Ising model on the bcc lattice, with J₁, J₃, J₅ and h

The infinite bcc lattice consists of the integer points (x, y, z) with all three coordinates even or all odd, with metric R² = x² + y² + z². Each site has a spin σ = ±1, and H = Σ J σᵢσⱼ − Σ h σᵢ, counting each pair once, with couplings labelled by symmetry class.

class | R² | example | pairs per site
1 | 3 | (0,0,0) to (1,1,1) | 4
3 | 8 | (0,0,0) to (2,2,0) | 6
5 | 12 | (0,0,0) to (2,2,2) | 4

Bound the ground-state energy per site, E₀, for (J₁, J₃, J₅, h) = (−3, 1, 1, 1), (5, −2, 1, 37), (3, 1, −2, 16), (2, 1, −2, 25) and (5, 1, −1, 39).

With spatial averages M = ⟨σ⟩ and C = ⟨σᵢσⱼ⟩, the energy per site is E = 4J₁C₁ + 6J₃C₃ + 4J₅C₅ − hM. An inequality that holds in every state of a small cluster can be averaged over all the cluster's symmetry images. That makes it a linear constraint on these moments in any configuration, periodic or not. Below, a, b, c, … are the values on a cluster's sites, in order, and brackets give the classes of their pairs. Each step adds a constraint that the last optimum violates, and minimizes E again. The steps were picked from a wider search, with the final certificate known.

For (−3, 1, 1, 1), E = −M − 12C₁ + 6C₃ + 4C₅. Term by term, E ≥ −23 at the moments (M, C₁, C₃, C₅) = (1, 1, −1, −1).
On the pair a (0,0,0), b (2,2,2) [in class 5], L₁ = ⟨(1−a)(1−b)⟩ = 1 − 2M + C₅ ≥ 0. It was −2 at the last optimum; now linear programming gives E ≥ −22 at (0, 1, −1, −1).
On the triangle a (0,0,0), b (2,2,0), c (1,1,1) [ac, bc in class 1; ab in 3], ⟨(a+b−c)²⟩ = 3 − 4C₁ + 2C₃ ≥ 1, as the sum is odd, so L₂ = 1 − 2C₁ + C₃ ≥ 0. It was −2; now E ≥ −10 at (0, 1, 1, −1).
On (0,0,0), (1,1,1), (2,2,2) [ab, bc in 1; ac in 5], (a−b+c)² ≥ 1 gives L₃ = 1 − 2C₁ + C₅ ≥ 0. It was −2, but (0, 0, −1, −1) still reaches −10.
On (2,0,0), (0,2,0), (0,0,2) [all pairs in class 3], (a+b+c)² ≥ 1 gives L₄ = 1 + 3C₃ ≥ 0. It was −2; now E ≥ −23/3 at (1/3, 1/3, −1/3, −1/3).
On the tetrahedron a (2,0,0), b (0,2,0), c (1,1,1), d (0,0,2) [ac, bc, cd in 1; ab, ad, bd in 3], ⟨(a+b−c+d−1)²⟩ = 5 − 4M − 6C₁ + 6C₃ ≥ 1, so L₅ = 2 − 2M − 3C₁ + 3C₃ ≥ 0. It was −2/3; now E ≥ −22/3 at (0, 1/3, −1/3, −1/3).
On the centred tetrahedron a (0,0,0), b (2,2,0), c (1,1,1), d (2,0,2), e (0,2,2) [ac, bc, cd, ce in 1; ab, ad, ae, bd, be, de in 3], ⟨(a+b−c+d+e)²⟩ = 5 − 8C₁ + 12C₃ ≥ 1, so L₆ = 1 − 2C₁ + 3C₃ ≥ 0. It was −2/3; now E ≥ −19/3 at (1/3, 1/3, −1/9, −1/3).
The certificate is E + 19/3 = (1/6)L₁ + (23/6)L₃ + (1/3)L₅ + (5/3)L₆, in which no term is negative. From above, a search of periodic cells suggests σ = −1 only where 5x − z ≡ 0, 2, 6, 20 mod 24 (12-site cell). Per cell 16 of 48, 40 of 72 and 32 of 48 pairs are antiparallel, which matches the optimum, so E₀ = −19/3.
Relative to the ordering energy (a uniformly random configuration’s energy minus this one’s), 19/3, the gap went 263%, 247%, 58%, 58%, 21%, 16%, 0, and dropping one constraint reopens it to 2.6% (L₁), 58% (L₃), 2.6% (L₅) or 16% (L₆). For general couplings the multipliers are (8J₁ + 8J₃ + 16J₅ + h)/6 on L₁, (8J₅ − 8J₁ − 8J₃ − h)/6 on L₃, (h − 4J₁ − 4J₃ − 8J₅)/3 on L₅ and (4J₁ + 10J₃ + 8J₅ − h)/3 on L₆. Varying h alone, the proof holds for 0 ≤ h ≤ 6. Above 6 the structure is beaten by σ = +1 everywhere, with moments (1, 1, 1, 1).

For (5, −2, 1, 37), E = −37M + 20C₁ − 12C₃ + 4C₅. With L₁ to L₆, E ≥ −65 at (1, −1, 1, 1).
On (0,0,0), (1,1,1) [in class 1], L₇ = ⟨(1−a)(1−b)⟩ = 1 − 2M + C₁ ≥ 0. It was −2; now E ≥ −36 at (0, −1, 1, −1).
On the sites of L₃, (a+b+c)² ≥ 1 gives L₈ = 1 + 2C₁ + C₅ ≥ 0. It was −2; now E ≥ −97/3 at (1/3, −1/3, 1, −1/3).
On a (0,0,0), b (2,2,0), c (1,1,1), d (3,1,1), e (0,0,2) [ac, bc, bd, ce in 1; ae, cd in a further class 2, with R² = 4; ab in 3; ad, de in a further class 4, with R² = 11; be in 5], ⟨(2b+c+d+e−a−1)²⟩ = 9 − 8M + 8C₁ − 4C₃ + 4C₅ ≥ 1, so L₉ = 2 − 2M + 2C₁ − C₃ + C₅ ≥ 0. It was −2/3; now E ≥ −61/2 at (1/2, 0, 1, 0).
The certificate is E + 61/2 = (5/4)L₁ + (29/2)L₇ + (11/4)L₉ + (37/4)(1 − C₃). Take σ = −1 only where x + y + z ≡ 0 mod 4 (4-site cell, D0₃ order). Per cell 8 of 16, 0 of 24 and 8 of 16 pairs are antiparallel, which matches the optimum, so E₀ = −61/2.
Relative to the ordering energy, 61/2, the gap went 113%, 18%, 6.0%, 0, and dropping one constraint reopens it to 2.7% (L₁), 48% (L₇) or 6.0% (L₉). The simpler choice of σ = −1 only where x ≡ 0 mod 2 (2-site cell, B2 order) has moments (0, −1, 1, 1), so the certificate's nonzero term is L₁ = 2, and it lies (5/4)·2 = 5/2 above the lower bound.

For (3, 1, −2, 16), E = −16M + 12C₁ + 6C₃ − 8C₅. With L₁ to L₉, E ≥ −22 at (0, −1, −1/3, 1).
On the sites of L₂, (a+b+c)² ≥ 1 gives L₁₀ = 1 + 2C₁ + C₃ ≥ 0. It was −4/3; now E ≥ −58/3 at (1/3, −1/3, −1/3, 1).
On the sites of L₅, ⟨(a+b+c+d−1)²⟩ = 5 − 8M + 6C₁ + 6C₃ ≥ 1, so L₁₁ = 2 − 4M + 3C₁ + 3C₃ ≥ 0. It was −4/3; now E ≥ −86/5 at (1/5, −3/5, 1/5, 1).
On the sites of L₉, ⟨(a+2b+c+d−e−1)²⟩ = 9 − 8M + 8C₁ + 4C₃ − 4C₅ ≥ 1, so L₁₂ = 2 − 2M + 2C₁ + C₃ − C₅ ≥ 0. It was −2/5; now E ≥ −16 at (1/2, 0, 0, 1).
On the sites of L₆, ⟨(a+b+c+d+e−2)²⟩ = 9 − 20M + 8C₁ + 12C₃ ≥ 1, so L₁₃ = 2 − 5M + 2C₁ + 3C₃ ≥ 0. It was −1/2; now E ≥ −110/7 at (3/7, −1/7, 1/7, 1).
On a (1,1,−1), b (0,0,0), c (2,0,0), d (0,2,0), e (1,−1,1), f (−1,1,1), g (0,0,2), k (2,2,2), add these lines, whose means follow the arrows:
  −(b + k) − 2(a + c + d + e + f + g) → −14M
  2(ab + be + bf) + ac + ad + ce + df + eg + fg → 12C₁
  ae + af + cd + cg + ck + dg + dk + ef + gk → 9C₃
  −5bk → −5C₅
  ag + cf + de − (ak + ek + fk) → 0, in class 4
Over 2⁸ states the least sum is −10, so L₁₄ = 10 − 14M + 12C₁ + 9C₃ − 5C₅ ≥ 0. It was −10/7; now E ≥ −15 at (1/4, −1/2, 1/2, 1).
The certificate is E + 15 = 3L₇ + (3/2)L₁₂ + (1/2)L₁₄ + 4(1 − C₅). Take σ = −1 only at (0,0,0), (2,0,0), (0,2,0), with periods (2,2,2), (2,−2,2), (−2,2,2) (8-site cell). Per cell 24 of 32, 12 of 48 and 0 of 32 pairs are antiparallel, which matches the optimum, so E₀ = −15.
Relative to the ordering energy, 15, the gap went 47%, 29%, 15%, 6.7%, 4.8%, 0, and dropping one constraint reopens it to 20% (L₇), 1.5% (L₁₂) or 4.8% (L₁₄). As C₃ = 1/2 − (1/2)L₇ − (5/4)L₁₂ + (1/4)L₁₄, any configuration within ε of E₀ has 1/2 − (5/6)ε ≤ C₃ ≤ 1/2 + (1/2)ε.

For (2, 1, −2, 25), E = −25M + 8C₁ + 6C₃ − 8C₅. With L₁ to L₁₄, E ≥ −21 at (5/7, 3/7, 5/21, 1).
On (0,0,0), (2,2,0) [in class 3], L₁₅ = ⟨(1−a)(1−b)⟩ = 1 − 2M + C₃ ≥ 0. It was −4/21; now E ≥ −101/5 at (3/5, 1/5, 1/5, 1).
On a (2,0,0), b (0,2,0), c (2,2,0), d (1,−1,1), e (−1,1,1), f (1,1,1), g (0,0,2) [ad, af, be, bf, cf, dg, eg, fg in 1; ac, bc, df, ef in 2; ab, ag, bg, de in 3; ae, bd, cd, ce in 4; cg in 5], ⟨(a+b−c+d+e+f+2g−3)²⟩ = 19 − 36M + 18C₁ + 12C₃ − 4C₅ ≥ 1, so L₁₆ = 9 − 18M + 9C₁ + 6C₃ − 2C₅ ≥ 0. It was −4/5; now E ≥ −20 at (2/3, 1/3, 1/3, 1).
On a (1,1,−1), b (0,0,0), c (2,0,0), d (0,2,0), e (1,−1,1), f (−1,1,1), g (1,1,1), k (0,0,2), l (2,2,2), add:
  −2l − 3b − 5(a + c + d + e + f + g + k) → −40M
  2(ab + be + bf) + ac + ad + bg + ce + cg + df + dg + ek + fk + gk → 16C₁
  2(cl + dl + kl) + ae + af + cd + ck + dk + ef → 12C₃
  −5bl → −5C₅
  ag + eg + fg − (bc + bd + bk) → 0, in class 2
  ak + cf + de − (al + el + fl) → 0, in class 4
Over 2⁹ states the least sum is −21, so L₁₇ = 21 − 40M + 16C₁ + 12C₃ − 5C₅ ≥ 0. It was −4/3; now E ≥ −79/4 at (3/4, 1/2, 1/2, 1).
The certificate is E + 79/4 = 5L₇ + (15/4)L₁₅ + (3/16)L₁₇ + (113/16)(1 − C₅). Take σ = −1 only at (0,0,0), with periods (2,2,2), (2,−2,2), (−2,2,2) (8-site cell). Per cell 8 of 32, 12 of 48 and 0 of 32 pairs are antiparallel, which matches the optimum, so E₀ = −79/4.
Relative to the ordering energy, 79/4, the gap went 6.3%, 2.3%, 1.3%, 0, and dropping one constraint reopens it to 6.3% (L₇), 2.1% (L₁₅) or 1.3% (L₁₇). As C₁ = 1/2 − L₇ − (3/2)L₁₅ + (1/8)L₁₇ − (5/8)(1 − C₅), any configuration within ε of E₀ has 1/2 − (2/5)ε ≤ C₁ ≤ 1/2 + (2/3)ε.

For (5, 1, −1, 39), E = −39M + 20C₁ + 6C₃ − 4C₅. With L₁ to L₁₇, E ≥ −108/5 at (2/5, −1/5, 1/3, 1).
On the sites of L₁₇, add:
  −l − 2b − 3(a + c + d + e + f + g + k) → −24M
  2(ab + be + bf) + ac + ad + bg + ce + cg + df + dg + ek + fk + gk → 16C₁
  2(cl + dl + kl) + ae + af + cd + ck + dk + ef → 12C₃
  −8bl → −8C₅
  ag + eg + fg − (bc + bd + bk) → 0, in class 2
  ak + cf + de − (al + el + fl) → 0, in class 4
Over 2⁹ states the least sum is −16, so L₁₈ = 4 − 6M + 4C₁ + 3C₃ − 2C₅ ≥ 0. It was −1/5; now E ≥ −43/2 at (1/2, 0, 1/3, 1).
The certificate is E + 43/2 = 12L₇ + (3/16)L₁₇ + (5/4)L₁₈ + (9/16)(1 − C₅). Take σ = −1 only at (0,0,0), with periods (0,2,0), (2,0,2), (2,0,−2) (4-site cell). Per cell 8 of 16, 8 of 24 and 0 of 16 pairs are antiparallel, which matches the optimum, so E₀ = −43/2.
Relative to the ordering energy, 43/2, the gap went 0.47%, 0, and dropping one constraint reopens it to 23% (L₇) or 0.47% (L₁₈). Dropping just L₁₇ costs nothing. The simpler choice of σ = −1 only where x ≡ 0 mod 2 (2-site cell, B2 order) has moments (0, −1, 1, 1), so the certificate's nonzero terms are L₁₇ = 12 and L₁₈ = 1, and it lies (3/16)·12 + (5/4)·1 = 7/2 above the lower bound.

The searches whose results were kept took 2 s.